A sum of squares for the transverse-field Ising model on the complete graph of five sites

Each site has a spin ½ with Pauli matrices X, Y, Z, and a string is a product of these. Enclose the lowest eigenvalue E₀ of
  (a) H = −3Z₁Z₂ − 3Z₁Z₃ − 3Z₁Z₄ − 3Z₁Z₅ − 3Z₂Z₃ − 3Z₂Z₄ − 3Z₂Z₅ − 3Z₃Z₄ − 3Z₃Z₅ − 3Z₄Z₅ − 5X₁ − 5X₂ − 5X₃ − 5X₄ − 5X₅
  (b) H = Z₁Z₂ + Z₁Z₃ + Z₁Z₄ + Z₁Z₅ + Z₂Z₃ + Z₂Z₄ + Z₂Z₅ + Z₃Z₄ + Z₃Z₅ + Z₄Z₅ − X₁ − X₂ − X₃ − X₄ − X₅
  (c) H = −Z₁Z₂ − Z₁Z₃ − Z₁Z₄ − Z₁Z₅ − Z₂Z₃ − Z₂Z₄ − Z₂Z₅ − Z₃Z₄ − Z₃Z₅ − Z₄Z₅ − 4X₁ − 4X₂ − 4X₃ − 4X₄ − 4X₅

Bounds are rounded outwards (lower ones down, upper ones up). Percentages come from the rounded numbers as printed.

(a) Giving each term its own lowest eigenvalue, E₀ ≥ −55. The aim is to write the energy as a constant plus squares A†A, whose means cannot be negative. H is unchanged by the site permutations (1 2 3 4 5) and (1 2). Average the ground state over the group that these generate, and write ≃ between operators that then have equal means. Then H ≃ −30Z₁Z₂ − 25X₁. In A†A, two strings with real coefficients leave a cross term only if they commute, and a relative factor i reverses that. Take
  A₁ = 8 − 3Z₁Z₂ − 5Z₁Z₄ − 5X₁ − iZ₁Y₃ + iZ₁Y₄ − iY₁Z₅ + iY₂Z₅ + iY₃Z₅ + iY₄Z₅
    A₁†A₁ = 129 − 48Z₁Z₂ − 80Z₁Z₄ − 80X₁ + 30Z₂Z₄ + 6X₁Z₂Z₅ − 6Z₁X₂Z₅ − 10X₄ + 10X₁Z₄Z₅ − 10Z₁X₄Z₅ + 8Y₁Y₃ − 12Y₁Y₄ − 10Z₁Z₅ − 2Z₁Y₂Y₃Z₅ + 2Z₁Y₂Y₄Z₅ − 2Y₁Y₂ + 2Y₂Y₃ + 2Y₂Y₄ ≃ 129 − 108Z₁Z₂ − 90X₁ − 2Y₁Y₂
Let W = 5A₁†A₁, and compare it with the energy term by term:
operator | coefficient in W | in 18H
Z₁Z₂ | 5·(−108) = −540 | −540
X₁ | 5·(−90) = −450 | −450
Y₁Y₂ | 5·(−2) = −10 | 0
1 | 5·129 = 645 | 0
So 18H ≃ W − 645 + 10Y₁Y₂. As ⟨W⟩ ≥ 0 and no string's mean exceeds 1 in size, E₀ ≥ (−645 − 10)/18 = −655/18 ≥ −36.3889.

For an upper bound, take these blocks side by side (unnormalized, with Z = 1 on ↑):
  4|↑⟩ + |↓⟩ on site 1, with ⟨X₁⟩ = 8/17, ⟨Z₁⟩ = 15/17
  4|↑⟩ + |↓⟩ on site 2, with ⟨X₂⟩ = 8/17, ⟨Z₂⟩ = 15/17
  4|↑⟩ + |↓⟩ on site 3, with ⟨X₃⟩ = 8/17, ⟨Z₃⟩ = 15/17
  4|↑⟩ + |↓⟩ on site 4, with ⟨X₄⟩ = 8/17, ⟨Z₄⟩ = 15/17
  4|↑⟩ + |↓⟩ on site 5, with ⟨X₅⟩ = 8/17, ⟨Z₅⟩ = 15/17
A term's mean is the product of its parts' means in the blocks. This gives ⟨H⟩ = −3·(15/17)·(15/17) − 3·(15/17)·(15/17) − 3·(15/17)·(15/17) − 3·(15/17)·(15/17) − 3·(15/17)·(15/17) − 3·(15/17)·(15/17) − 3·(15/17)·(15/17) − 3·(15/17)·(15/17) − 3·(15/17)·(15/17) − 3·(15/17)·(15/17) − 5·(8/17) − 5·(8/17) − 5·(8/17) − 5·(8/17) − 5·(8/17) ≤ −35.1211.

Hence −36.3889 ≤ E₀ ≤ −35.1211, a gap of 3.6% of the trial energy's depth below the spectrum's mean (at 0). Numerically (uncertified) E₀ ≈ −35.6459, so the lower bound has 59% of the slack.

(b) Term by term, E₀ ≥ −15. Average as before. Then H ≃ 10Z₁Z₂ − 5X₁. Take
  A₁ = 3 − 3X₁ + iY₁Z₂ + iY₁Z₃ + iY₁Z₄ + iY₁Z₅
    A₁†A₁ = 22 − 18X₁ + 6Z₁Z₂ + 6Z₁Z₃ + 6Z₁Z₄ + 6Z₁Z₅ + 2Z₂Z₃ + 2Z₂Z₄ + 2Z₂Z₅ + 2Z₃Z₄ + 2Z₃Z₅ + 2Z₄Z₅ ≃ 22 − 18X₁ + 36Z₁Z₂
Let W = 5A₁†A₁:
operator | in W | in 18H
Z₁Z₂ | 5·36 = 180 | 180
X₁ | 5·(−18) = −90 | −90
1 | 5·22 = 110 | 0
So 18H ≃ W − 110. As ⟨W⟩ ≥ 0, E₀ ≥ −55/9 ≥ −6.1112.

For an upper bound, take these blocks side by side:
  |↑↑↑⟩ + 2|↑↑↓⟩ + 2|↑↓↑⟩ + 2|↑↓↓⟩ + 2|↓↑↑⟩ + 2|↓↑↓⟩ + 2|↓↓↑⟩ + |↓↓↓⟩ on sites 1, 2 and 5, with ⟨X₁⟩ = ⟨X₂⟩ = ⟨X₅⟩ = 12/13, ⟨Z₁⟩ = ⟨Z₂⟩ = ⟨Z₅⟩ = 0, ⟨Z₁Z₂⟩ = ⟨Z₁Z₅⟩ = ⟨Z₂Z₅⟩ = −3/13
  2|↑↑⟩ + 3|↑↓⟩ + 3|↓↑⟩ + 2|↓↓⟩ on sites 3 and 4, with ⟨X₃⟩ = ⟨X₄⟩ = 12/13, ⟨Z₃⟩ = ⟨Z₄⟩ = 0, ⟨Z₃Z₄⟩ = −5/13
This gives ⟨H⟩ = −3/13 − 3/13 − 3/13 − 5/13 − 12/13 − 12/13 − 12/13 − 12/13 − 12/13 = −74/13 ≤ −5.6923.

Hence −6.1112 ≤ E₀ ≤ −5.6923, a gap of 7.4% of the trial energy's depth below the spectrum's mean (at 0). Numerically E₀ ≈ −6.0357, so the upper bound has 82% of the slack.

(c) Term by term, E₀ ≥ −30. Average as before. Then H ≃ −10Z₁Z₂ − 20X₁. Take
  A₁ = 6 − Z₁Z₃ − Z₂Z₃ − Z₃Z₄ − Z₃Z₅ − 6X₃
    A₁² = 76 − 12Z₁Z₃ − 12Z₂Z₃ − 12Z₃Z₄ − 12Z₃Z₅ − 72X₃ + 2Z₁Z₂ + 2Z₁Z₄ + 2Z₁Z₅ + 2Z₂Z₄ + 2Z₂Z₅ + 2Z₄Z₅ ≃ 76 − 36Z₁Z₂ − 72X₁
Let W = 5A₁²:
operator | in W | in 18H
Z₁Z₂ | 5·(−36) = −180 | −180
X₁ | 5·(−72) = −360 | −360
1 | 5·76 = 380 | 0
So 18H ≃ W − 380. Thus E₀ ≥ −190/9 ≥ −21.1112.

For an upper bound, take these blocks side by side:
  4|↑↑↑⟩ + 3|↑↑↓⟩ + 3|↑↓↑⟩ + 3|↑↓↓⟩ + 3|↓↑↑⟩ + 3|↓↑↓⟩ + 3|↓↓↑⟩ + 4|↓↓↓⟩ on sites 1, 2 and 5, with ⟨X₁⟩ = ⟨X₂⟩ = ⟨X₅⟩ = 42/43, ⟨Z₁⟩ = ⟨Z₂⟩ = ⟨Z₅⟩ = 0, ⟨Z₁Z₂⟩ = ⟨Z₁Z₅⟩ = ⟨Z₂Z₅⟩ = 7/43
  |↑↑⟩ + |↑↓⟩ + |↓↑⟩ + |↓↓⟩ on sites 3 and 4, with ⟨X₃⟩ = ⟨X₄⟩ = 1, ⟨Z₃⟩ = ⟨Z₄⟩ = ⟨Z₃Z₄⟩ = 0
This gives ⟨H⟩ = −7/43 − 7/43 − 7/43 − 4·(42/43) − 4·(42/43) − 4 − 4 − 4·(42/43) = −869/43 ≤ −20.2093.

Hence −21.1112 ≤ E₀ ≤ −20.2093, a gap of 4.5% of the trial energy's depth below the spectrum's mean (at 0). Numerically E₀ ≈ −20.9666, so the upper bound has 84% of the slack.